Is the CCSD density matrix that of any state? HNONH with its H1–N1–O–N2 dihedral at 60°, (6e, 5o)

The model geometry is planar C2v, with these bond lengths in Å: each N–O 1.27; N1–H1, N2–H2 1.04. Angles: N2–O–N1 129°, H1–N1–O 107°. Dihedral: N2–O–N1–H1 0°. From there the two halves turn rigidly about N1–O, until the dihedral H1–N1–O–N2 is 60°. H is the Coulomb Hamiltonian of 6 electrons in the 5 natural orbitals of a singlet CASSCF/def2-SVP solution, with 9 inner orbitals kept full. This finite model is defined by its integrals in double precision, and its lower bounds say nothing about the continuum.

Orbitals (main atomic weights):
1: π(N–O); O 2p 73%, N1 2p 14%
2: σ(N1–O); O 2p 51%, N1 2p 38%
3: nonbonding; N1 2p 49%, N2 2p 47%
4: π*(N–O); N2 2p 41%, N1 2p 34%
5: σ*(N1–O); N1 2p 45%, O 2p 25%

The determinant Φ with occupations |22200⟩ lies at −184.4775 hartree. E is H's lowest singlet eigenvalue, in millihartree (mEh) from there, and −E will be called the correlation energy. Which positivity conditions do the CCSD moments break, and does that take the CCSD energy below E?

Energy bounds are rounded outwards (lower ones down, upper ones up), and the Hartree–Fock, MP2, CCSD and CCSD(T) energies towards E. The bounds' gaps, and the percentages that follow, come from the printed numbers.

⟨H⟩ is linear in the one- and two-electron density matrices (the moments), so its minimum under conditions that every state obeys is a lower bound, here certified in interval arithmetic. The minimizing moments are called the optimum. With annihilators a, occupations n = a†a and their total N, ⟨B†B⟩ ≥ 0 for any linear combination B of monomials aa (D), a†a† (Q) or a†a (G). For aaa (T1) or a†aa (T2), the three-electron terms cancel in ⟨B†B + BB†⟩ ≥ 0. The moments are spin-invariant, and obey the sum rules ⟨X(N − 6)⟩ = ⟨XS_z⟩ = 0 for X = 1 or a†a.

Full CI (50 singlet functions) gives a state Ψ with the leading weights |22200⟩ 0.818, |22020⟩ 0.159, |11211⟩ 0.0064, |20202⟩ 0.0057, |02220⟩ 0.0032, |21111⟩ 0.0024. Ψ proves E ≤ −131.575 and is numerically exact, so a lower bound's gap to that is its own slack. MP2, CCSD (iterated from the CISD amplitudes) and CCSD(T) are floating-point values for the same H, on the restricted Hartree–Fock solution that Φ relaxes to. Its HOMO–LUMO gap is 0.40 hartree. In mEh from Φ, it lies at −5.790, MP2 at −87.891, CCSD at −126.147 and CCSD(T) at −131.067.

The CCSD moments are symmetrized matrix elements between its left (Λ) and right states. They obey the sum rules and give its energy, but since the two states differ, squares need not be positive. Like the optima, they are uncertified. In this selection, n with no arrow counts both spins, and S is an orbital's spin.
rounded mean of | Ψ | CCSD | DQG+T1+T2 | DQG
n₁ | 1.984 | 1.987 | 1.984 | 1.983
n₂ | 1.973 | 1.977 | 1.973 | 1.970
n₃ | 1.673 | 1.702 | 1.673 | 1.669
n₄ | 0.342 | 0.311 | 0.342 | 0.347
n₅ | 0.027 | 0.024 | 0.028 | 0.031
a†₄↑a†₄↓a₃↓a₃↑ | −0.364 | −0.352 | −0.363 | −0.365
a†₅↑a†₅↓a₂↓a₂↑ | −0.084 | −0.083 | −0.085 | −0.089
a†₄↑a†₄↓a₁↓a₁↑ | −0.052 | −0.051 | −0.052 | −0.057
S₂·S₅ | −0.007 | −0.006 | −0.007 | −0.008
S₁·S₄ | −0.005 | −0.004 | −0.005 | −0.004

An eigenvalue is the least value of a condition's mean square over B with coefficients of norm 1. For the CCSD moments:
condition | eigenvalue | its operator B
D | −0.00010 | 0.99 a₅↓a₅↑ + …
Q | −0.00019 | 0.64 a†₃↑a†₃↓ − 0.61 a†₂↑a†₂↓ + 0.26 a†₄↑a†₄↓ − 0.19 a†₁↑a†₃↓ + 0.19 a†₁↓a†₃↑ + …
G | −0.00045 | 0.63 a†₂↑a₅↑ + 0.63 a†₂↓a₅↓ + 0.26 a†₁↑a₄↑ + 0.26 a†₁↓a₄↓ − 0.15 a†₃↑a₄↑ + …
T1 | −0.00039 | 0.64 a₅↑a₄↓a₁↑ − 0.50 a₅↑a₄↑a₁↓ + 0.47 a₄↓a₄↑a₂↑ + 0.20 a₃↓a₃↑a₂↑ − 0.14 a₅↓a₄↑a₁↑ + …
T2 | −0.00089 | 0.48 a†₂↑a₅↑a₁↑ − 0.47 n₄↓a₄↑ + 0.38 a†₂↓a₅↓a₁↑ − 0.29 a†₄↓a₃↓a₃↑ − 0.26 n₅↓a₄↑ + …

CCSD violates Q, for example on orbitals 1 [π(N–O)], 3 [nonbonding] and 4 [π*(N–O)]. Take B₁ = a†₄↑a†₄↓, B₂ = a†₃↑a†₃↓ and B₃ = a†₁↑a†₄↓.
rounded mean of | Ψ | CCSD
B₁†B₁ = (1−n₄↑)(1−n₄↓) = 1 − n₄↑ − n₄↓ + n₄↑n₄↓ | 0.823925 | 0.839907
B₂†B₂ = (1−n₃↑)(1−n₃↓) = 1 − n₃↑ − n₃↓ + n₃↑n₃↓ | 0.161789 | 0.147528
B₃†B₃ = (1−n₁↑)(1−n₄↓) = 1 − n₁↑ − n₄↓ + n₁↑n₄↓ | 0.003606 | 0.003227
B₁†B₂ = a₄↓a₄↑a†₃↑a†₃↓ = a†₃↑a†₃↓a₄↓a₄↑ | −0.363739 | −0.351844
B₁†B₃ = −(1 − n₄↓)a†₁↑a₄↑ | 0.000018 | −0.000574
B₂†B₃ = a₃↓a₃↑a†₁↑a†₄↓ = a†₁↑a†₄↓a₃↓a₃↑ | 0.001827 | −0.000534
For B = 5B₁ + 12B₂ + 3B₃, the last column gives ⟨B†B⟩ = 25×0.839907 + 144×0.147528 + 9×0.003227 − 120×0.351844 − 30×0.000574 − 72×0.000534 = −0.006198, against 0.411599 in Ψ.

CCSD violates T1, for example on orbitals 1 [π(N–O)], 2 [σ(N1–O)], 3 [nonbonding], 4 [π*(N–O)] and 5 [σ*(N1–O)]. Take B₁ = a₃↑a₂↑a₁↑, B₂ = a₄↑a₂↑a₁↑ and B₃ = a₅↑a₄↑a₁↑ (braces are anticommutators).
rounded mean of | Ψ | CCSD
{B₁†, B₁} = n₁↑n₂↑n₃↑ + (1−n₁↑)(1−n₂↑)(1−n₃↑) = 1 − n₁↑ − n₂↑ − n₃↑ + n₁↑n₂↑ + n₁↑n₃↑ + n₂↑n₃↑ | 0.819187 | 0.833857
{B₂†, B₂} = n₁↑n₂↑n₄↑ + (1−n₁↑)(1−n₂↑)(1−n₄↑) | 0.160813 | 0.148462
{B₃†, B₃} = n₁↑n₄↑n₅↑ + (1−n₁↑)(1−n₄↑)(1−n₅↑) | 0.002504 | 0.000408
{B₁†, B₂} = [n₁↑n₂↑ − (1−n₁↑)(1−n₂↑)]a†₃↑a₄↑ = −(1 − n₁↑ − n₂↑)a†₃↑a₄↑ | −0.001316 | −0.008052
{B₁†, B₃} = [n₁↑ + (1−n₁↑)]a†₂↑a†₃↑a₅↑a₄↑ = a†₂↑a†₃↑a₅↑a₄↑ | 0.017078 | 0.017178
{B₂†, B₃} = −[n₁↑n₄↑ − (1−n₁↑)(1−n₄↑)]a†₂↑a₅↑ = (1 − n₁↑ − n₄↑)a†₂↑a₅↑ | −0.006953 | 0.003418
For B = B₁ + B₂ − 41B₃, the last column gives ⟨B†B + BB†⟩ = 0.833857 + 0.148462 + 1681×0.000408 − 2×0.008052 − 82×0.017178 − 82×0.003418 = −0.036809, against 4.356342 in Ψ.

The lower bounds L are:
conditions | L | gap over −E | seconds
DQ | −286.224 | 118% | 0.04
DQG | −134.650 | 2.3% | 0.07
DQG+T1 | −132.691 | 0.85% | 0.1
DQG+T1+T2 | −131.735 | 0.12% | 0.5
Each comes with an identity ⟨H⟩ − L = a sum of squares, which holds for any moments that obey the sum rules. Split by condition, the certificates found give, in mEh:
certificate | moments | D | Q | G | T1 | T2 | rounding | ⟨H⟩ − L
DQ | Ψ | 21.965 | 132.682 | – | – | – | 0.002 | 154.649
DQ | CCSD | 21.747 | 138.329 | – | – | – | 0.001 | 160.077
DQG | Ψ | 0.127 | 0.694 | 2.253 | – | – | 0.001 | 3.075
DQG | CCSD | 0.085 | 1.287 | 7.131 | – | – | 0.000 | 8.503
DQG+T1 | Ψ | 0.000 | 0.078 | 0.617 | 0.419 | – | 0.002 | 1.116
DQG+T1 | CCSD | 0.000 | 0.304 | 5.060 | 1.179 | – | 0.001 | 6.544
DQG+T1+T2 | Ψ | 0.000 | 0.002 | 0.090 | 0.000 | 0.067 | 0.001 | 0.160
DQG+T1+T2 | CCSD | 0.000 | 0.043 | 0.983 | 0.000 | 4.562 | 0.000 | 5.588

CCSD is at least 5.428 mEh above E (about 4.1% of −E), although no state has its moments. CCSD(T) is at least 0.508 mEh above E (about 0.39% of −E). MP2 is at least 43.684 mEh above E (about 33% of −E).